Frustration among twelve commuting Pauli strings on six qubits

Each site has a spin ½ with Pauli matrices X, Y, Z, and a string is a product of these. Using the relations among its commuting terms, find the lowest eigenvalue E₀ of
  (a) H = −2Z₁Z₂ − 4Y₃Y₄ − 4X₅Y₆ + 4Y₁Y₂X₅ − 5X₁X₂X₅ − 3Y₁Y₂Y₆ + 4Z₃X₄X₅ − 4X₃Z₄X₅ − 4Z₃X₄Y₆ − 3X₃Z₄Y₆ + 5Z₁Z₂X₅Y₆ − 4Z₁Y₄Z₅X₆
  (b) H = 3X₁Z₂ − 2Y₃Y₄ − 3X₅X₆ + 3Z₁X₂X₅ + 4Z₁X₂X₆ − 4Y₁Y₂X₆ − 3Z₃Z₄X₅ + 4X₃X₄X₅ − 5X₃X₄X₆ − 2Z₁X₂X₃X₄ + 5X₁Y₃Z₅Y₆ + 5Y₃Y₄X₅X₆
  (c) H = −Z₁X₂ − Y₃Y₄ + X₅Y₆ − X₁Z₂X₅ + Y₁Y₂Y₆ + X₁Z₂Y₆ − X₃X₄X₅ − Z₃Z₄X₅ − Z₃Z₄Y₆ − X₃X₄Y₆ − Y₁Y₂X₃X₄ − X₂Y₃Y₅Z₆
  (d) H = −Y₁Z₂ − Y₃Y₄ − X₅Z₆ − Z₁X₂X₅ − 2X₁Y₂X₅ + Z₁X₂Z₆ − 2X₃X₄X₅ + Z₃Z₄X₅ − 2X₃X₄Z₆ − 2Y₁Z₂Y₃Y₄ + 2Y₁Y₄Z₅Y₆ + 2Y₃Y₄X₅Z₆

(a) Give each string the sign that H favours: g₁ = Z₁Z₂, g₂ = Y₃Y₄, g₃ = X₅Y₆, g₄ = −Y₁Y₂X₅, g₅ = X₁X₂X₅, g₆ = Y₁Y₂Y₆, g₇ = −Z₃X₄X₅, g₈ = X₃Z₄X₅, g₉ = Z₃X₄Y₆, g₁₀ = X₃Z₄Y₆, g₁₁ = −Z₁Z₂X₅Y₆, g₁₂ = Z₁Y₄Z₅X₆. With the projectors uₖ = (1 − gₖ)/2,
  H = −46 + 4u₁ + 8u₂ + 8u₃ + 8u₄ + 10u₅ + 6u₆ + 8u₇ + 8u₈ + 8u₉ + 6u₁₀ + 10u₁₁ + 8u₁₂.

Where a product is −1, at least one factor is −1. Among the frustrated products are
  g₁g₃g₁₁ = (Z₁Z₂X₅Y₆)(−Z₁Z₂X₅Y₆) = −1, so u₁ + u₃ + u₁₁ ≥ 1
  g₂g₇g₈ = (−X₃Z₄X₅)(X₃Z₄X₅) = −1, so u₂ + u₇ + u₈ ≥ 1
  g₃g₄g₆ = (−Y₁Y₂Y₆)(Y₁Y₂Y₆) = −1, so u₃ + u₄ + u₆ ≥ 1
With weights 2, 8 and 6 they add up to 2u₁ + 8u₂ + 8u₃ + 6u₄ + 6u₆ + 8u₇ + 8u₈ + 2u₁₁ ≥ 16. No coefficient exceeds H's, so E₀ ≥ −46 + 16 = −30.

The strings g₁, g₂, g₃, g₄, g₇ and g₁₂ are independent, so some state has g₁ = g₂ = g₄ = g₇ = g₁₂ = 1, g₃ = −1. In it
  g₅ = g₁g₄ = 1
  g₆ = −g₃g₄ = 1
  g₈ = −g₂g₇ = −1
  g₉ = −g₃g₇ = 1
  g₁₀ = −g₂g₃g₇ = 1
  g₁₁ = −g₁g₃ = 1
It pays for g₃ and g₈, and has energy −46 + 8 + 8 = −30. The bounds meet, so E₀ = −30.

(b) Let g₁ = −X₁Z₂, g₂ = Y₃Y₄, g₃ = X₅X₆, g₄ = −Z₁X₂X₅, g₅ = −Z₁X₂X₆, g₆ = Y₁Y₂X₆, g₇ = Z₃Z₄X₅, g₈ = −X₃X₄X₅, g₉ = X₃X₄X₆, g₁₀ = Z₁X₂X₃X₄, g₁₁ = −X₁Y₃Z₅Y₆, g₁₂ = −Y₃Y₄X₅X₆. Then
  H = −43 + 6u₁ + 4u₂ + 6u₃ + 6u₄ + 8u₅ + 8u₆ + 6u₇ + 8u₈ + 10u₉ + 4u₁₀ + 10u₁₁ + 10u₁₂.

Among the frustrated products are
  g₂g₃g₁₂ = (Y₃Y₄X₅X₆)(−Y₃Y₄X₅X₆) = −1, so u₂ + u₃ + u₁₂ ≥ 1
  g₅g₉g₁₀ = (−Z₁X₂X₃X₄)(Z₁X₂X₃X₄) = −1, so u₅ + u₉ + u₁₀ ≥ 1
  g₁g₆g₉g₁₀ = (−Z₁X₂X₆)(X₃X₄X₆)(Z₁X₂X₃X₄) = (−Z₁X₂X₃X₄)(Z₁X₂X₃X₄) = −1, so u₁ + u₆ + u₉ + u₁₀ ≥ 1
  g₃g₇g₈g₁₂ = (Z₃Z₄X₆)(−X₃X₄X₅)(−Y₃Y₄X₅X₆) = (Y₃Y₄X₅X₆)(−Y₃Y₄X₅X₆) = −1, so u₃ + u₇ + u₈ + u₁₂ ≥ 1
  g₄g₅g₈g₉ = (X₅X₆)(−X₃X₄X₅)(X₃X₄X₆) = (−X₃X₄X₆)(X₃X₄X₆) = −1, so u₄ + u₅ + u₈ + u₉ ≥ 1
With weights 4, 2, 2, 2 and 6 they add up to 2u₁ + 4u₂ + 6u₃ + 6u₄ + 8u₅ + 2u₆ + 2u₇ + 8u₈ + 10u₉ + 4u₁₀ + 6u₁₂ ≥ 16, so E₀ ≥ −43 + 16 = −27.

The strings g₁, g₂, g₃, g₄, g₇ and g₁₁ are independent, so some state has g₁ = g₂ = g₇ = g₁₁ = 1, g₃ = g₄ = −1. In it
  g₅ = g₃g₄ = 1
  g₆ = g₁g₃g₄ = 1
  g₈ = g₂g₇ = 1
  g₉ = −g₂g₃g₇ = 1
  g₁₀ = g₂g₄g₇ = −1
  g₁₂ = −g₂g₃ = 1
It pays for g₃, g₄ and g₁₀, and has energy −43 + 6 + 6 + 4 = −27. The bounds meet, so E₀ = −27.

(c) Let g₁ = Z₁X₂, g₂ = Y₃Y₄, g₃ = −X₅Y₆, g₄ = X₁Z₂X₅, g₅ = −Y₁Y₂Y₆, g₆ = −X₁Z₂Y₆, g₇ = X₃X₄X₅, g₈ = Z₃Z₄X₅, g₉ = Z₃Z₄Y₆, g₁₀ = X₃X₄Y₆, g₁₁ = Y₁Y₂X₃X₄, g₁₂ = X₂Y₃Y₅Z₆. Then
  H = −12 + 2u₁ + 2u₂ + 2u₃ + 2u₄ + 2u₅ + 2u₆ + 2u₇ + 2u₈ + 2u₉ + 2u₁₀ + 2u₁₁ + 2u₁₂.

Among the frustrated products are
  g₂g₇g₈ = (−Z₃Z₄X₅)(Z₃Z₄X₅) = −1, so u₂ + u₇ + u₈ ≥ 1
  g₅g₁₀g₁₁ = (−Y₁Y₂X₃X₄)(Y₁Y₂X₃X₄) = −1, so u₅ + u₁₀ + u₁₁ ≥ 1
With weights 2 and 2 they add up to 2u₂ + 2u₅ + 2u₇ + 2u₈ + 2u₁₀ + 2u₁₁ ≥ 4, so E₀ ≥ −12 + 4 = −8.

The strings g₁, g₂, g₃, g₄, g₇ and g₁₂ are independent, so some state has g₁ = g₂ = g₃ = g₄ = g₇ = g₁₂ = 1. In it
  g₅ = g₁g₃g₄ = 1
  g₆ = g₃g₄ = 1
  g₈ = −g₂g₇ = −1
  g₉ = g₂g₃g₇ = 1
  g₁₀ = −g₃g₇ = −1
  g₁₁ = g₁g₄g₇ = 1
It pays for g₈ and g₁₀, and has energy −12 + 2 + 2 = −8. The bounds meet, so E₀ = −8.

(d) Let g₁ = Y₁Z₂, g₂ = Y₃Y₄, g₃ = X₅Z₆, g₄ = Z₁X₂X₅, g₅ = X₁Y₂X₅, g₆ = −Z₁X₂Z₆, g₇ = X₃X₄X₅, g₈ = −Z₃Z₄X₅, g₉ = X₃X₄Z₆, g₁₀ = Y₁Z₂Y₃Y₄, g₁₁ = −Y₁Y₄Z₅Y₆, g₁₂ = −Y₃Y₄X₅Z₆. Then
  H = −18 + 2u₁ + 2u₂ + 2u₃ + 2u₄ + 4u₅ + 2u₆ + 4u₇ + 2u₈ + 4u₉ + 4u₁₀ + 4u₁₁ + 4u₁₂.

Among the frustrated products are
  g₁g₄g₅ = (−X₁Y₂X₅)(X₁Y₂X₅) = −1, so u₁ + u₄ + u₅ ≥ 1
  g₂g₃g₁₂ = (Y₃Y₄X₅Z₆)(−Y₃Y₄X₅Z₆) = −1, so u₂ + u₃ + u₁₂ ≥ 1
  g₈g₉g₁₂ = (Y₃Y₄X₅Z₆)(−Y₃Y₄X₅Z₆) = −1, so u₈ + u₉ + u₁₂ ≥ 1
With weights 2, 2 and 2 they add up to 2u₁ + 2u₂ + 2u₃ + 2u₄ + 2u₅ + 2u₈ + 2u₉ + 4u₁₂ ≥ 6, so E₀ ≥ −18 + 6 = −12.

The strings g₁, g₂, g₃, g₄, g₇ and g₁₁ are independent, so some state has g₁ = g₂ = g₃ = g₇ = g₁₁ = 1, g₄ = −1. In it
  g₅ = −g₁g₄ = 1
  g₆ = −g₃g₄ = 1
  g₈ = g₂g₇ = 1
  g₉ = g₃g₇ = 1
  g₁₀ = g₁g₂ = 1
  g₁₂ = −g₂g₃ = −1
It pays for g₄ and g₁₂, and has energy −18 + 2 + 4 = −12. The bounds meet, so E₀ = −12.